Rydberg blockade on a king's graph with vacancies (25 atoms), at detuning Δ = 1

25 atoms sit on a square grid of spacing 1 (dots are empty):
  1  2  3  4  5  6
  7  8  9  .  . 10
 11  .  . 12 13  .
 14 15 16 17 18 19
 20 21 22 23 24 25
A radius of 1.6 blockades 56 pairs. No such pair may be doubly excited. In units of half the Rabi frequency, H = −Σ σˣᵢ − Δk on the allowed configurations, where k counts excited atoms and Δ = 1. Bound the lowest energy E₀.

Bounds, including those on Hψ/ψ, ⟨k⟩ and the cliques' levels, are rounded outwards (lower ones down, upper ones up). Widths come from the printed bounds.

Keeping the blockade only inside the cliques {1,2,7,8}, {3,4,9}, {5,6,10}, {11}, {12,13}, {14,15,20,21}, {16,17,22,23}, {18,19,24,25} enlarges the space, which can only lower the energy. Each clique is then a superatom whose drive grows as √size, with lowest level −(1 + √(1 + 4×4))/2 > −2.562, −(1 + √(1 + 4×3))/2 > −2.303, −(1 + √(1 + 4×2))/2 = −2 and −(1 + √(1 + 4×1))/2 > −1.619, so E₀ ≥ −4×2.562 − 2×2.303 − 2 − 1.619 = −18.473.

Off-diagonal elements are ≤ 0, so E₀ ≥ min Hψ/ψ for any ψ > 0 (Barta). The N(k) configurations with k excitations leave at most F(k) atoms free to be excited. Take ψ = 0.75ᵏ. Then Hψ/ψ (last column) is lowest for an excited set that leaves the most free:
k | N | such a set | its free atoms | F | −k/0.75 − k − 0.75F ≥
0 | 1 | {} | {1…25} | 25 | −18.75
1 | 25 | {6} | {1,2,3,4,7,8,9,11…25} | 22 | −18.84
2 | 244 | {4,6} | {1,2,7,8,11…25} | 19 | −18.92
3 | 1190 | {1,11,20} | {3,4,5,6,9,10,12,13,16,17,18,19,22,23,24,25} | 16 | −19
4 | 3090 | {1,3,11,20} | {5,6,10,12,13,16,17,18,19,22,23,24,25} | 13 | −19.09
5 | 4234 | {1,3,5,11,20} | {12,13,16,17,18,19,22,23,24,25} | 10 | −19.17
6 | 2883 | {1,3,5,11,20,22} | {12,13,18,19,24,25} | 6 | −18.5
7 | 852 | {1,3,5,11,12,20,22} | {19,24,25} | 3 | −18.59
8 | 85 | {1,3,5,11,12,19,20,22} | {} | 0 | −18.67
So this ψ gives E₀ ≥ −19.17. From above, ψ = 0.75ᵏ weights the rows by N×0.5625ᵏ ≈ 1, 14.1, 77.2, 212, 309, 238, 91.3, 15.2, 0.852. The unrounded weights give ⟨k⟩ ≥ 4.060, so E₀ ≤ −(1 + 2/0.75)⟨k⟩ ≤ −14.88.

Now let ψ be any function of k. Barta gives E₀ ≥ −18.88 if every ratio r(k) = ψ(k+1)/ψ(k) has F(k)r(k) ≤ 18.88 − k − k/r(k−1). Rounding each down:
  r(0) = 18.88/25 → 0.7552
  r(1) = (18.88 − 1 − 1/0.7552)/22 → 0.7525
  r(2) = (18.88 − 2 − 2/0.7525)/19 → 0.7485
  r(3) = (18.88 − 3 − 3/0.7485)/16 → 0.7419
  r(4) = (18.88 − 4 − 4/0.7419)/13 → 0.7298
  r(5) = (18.88 − 5 − 5/0.7298)/10 → 0.7028
  r(6) = (18.88 − 6 − 6/0.7028)/6 → 0.7237
  r(7) = (18.88 − 7 − 7/0.7237)/3 → 0.7358
and finally 18.88 − 8 − 8/0.7358 ≈ 0.0075 ≥ 0. This is a tridiagonal eigenproblem with squared off-diagonals (k+1)F(k) = 25, 44, 57, 64, 65, 60, 42, 24. Rayleigh's upper bound replaces F(k) by its mean (k+1)N(k+1)/N(k), giving 25, 2²×244/25 ≈ 39.0, 3²×1190/244 ≈ 43.9, 4²×3090/1190 ≈ 41.5, 5²×4234/3090 ≈ 34.3, 6²×2883/4234 ≈ 24.5, 7²×852/2883 ≈ 14.5, 8²×85/852 ≈ 6.38.

Barta's and Rayleigh's bounds, each optimized separately, with parameters counted after symmetry and widths relative to the 7.7012 that driving provably gains below −8:
  ψ(k), from the two tridiagonal eigenvalues (8 parameters): [−18.8791, −14.9444], 51%
  a factor per excited atom (25 parameters, 0.3 s): [−17.7007, −15.5930], 27%
  × a function of k (32 parameters, 0.9 s): [−17.4091, −15.6056], 23%
  × a factor per free atom (53 parameters, 3 s): [−16.1584, −15.6900], 6.1%
  × pair factors at distance 2 in the blockade graph (104 parameters, 21 s): [−16.0121, −15.6932], 4.1%
  eigenvector (all 12,604 configurations): [−15.7013, −15.7012]

Elsewhere ψ(k) gives [−5.39, −4.95] at Δ = −4, [−14.35, −11.46] at Δ = 0, [−24.33, −19.86] at Δ = 2 and [−161.20, −160.31] at Δ = 20. For large Δ the ends approach −8Δ − 24/Δ and −8Δ − 6.38/Δ.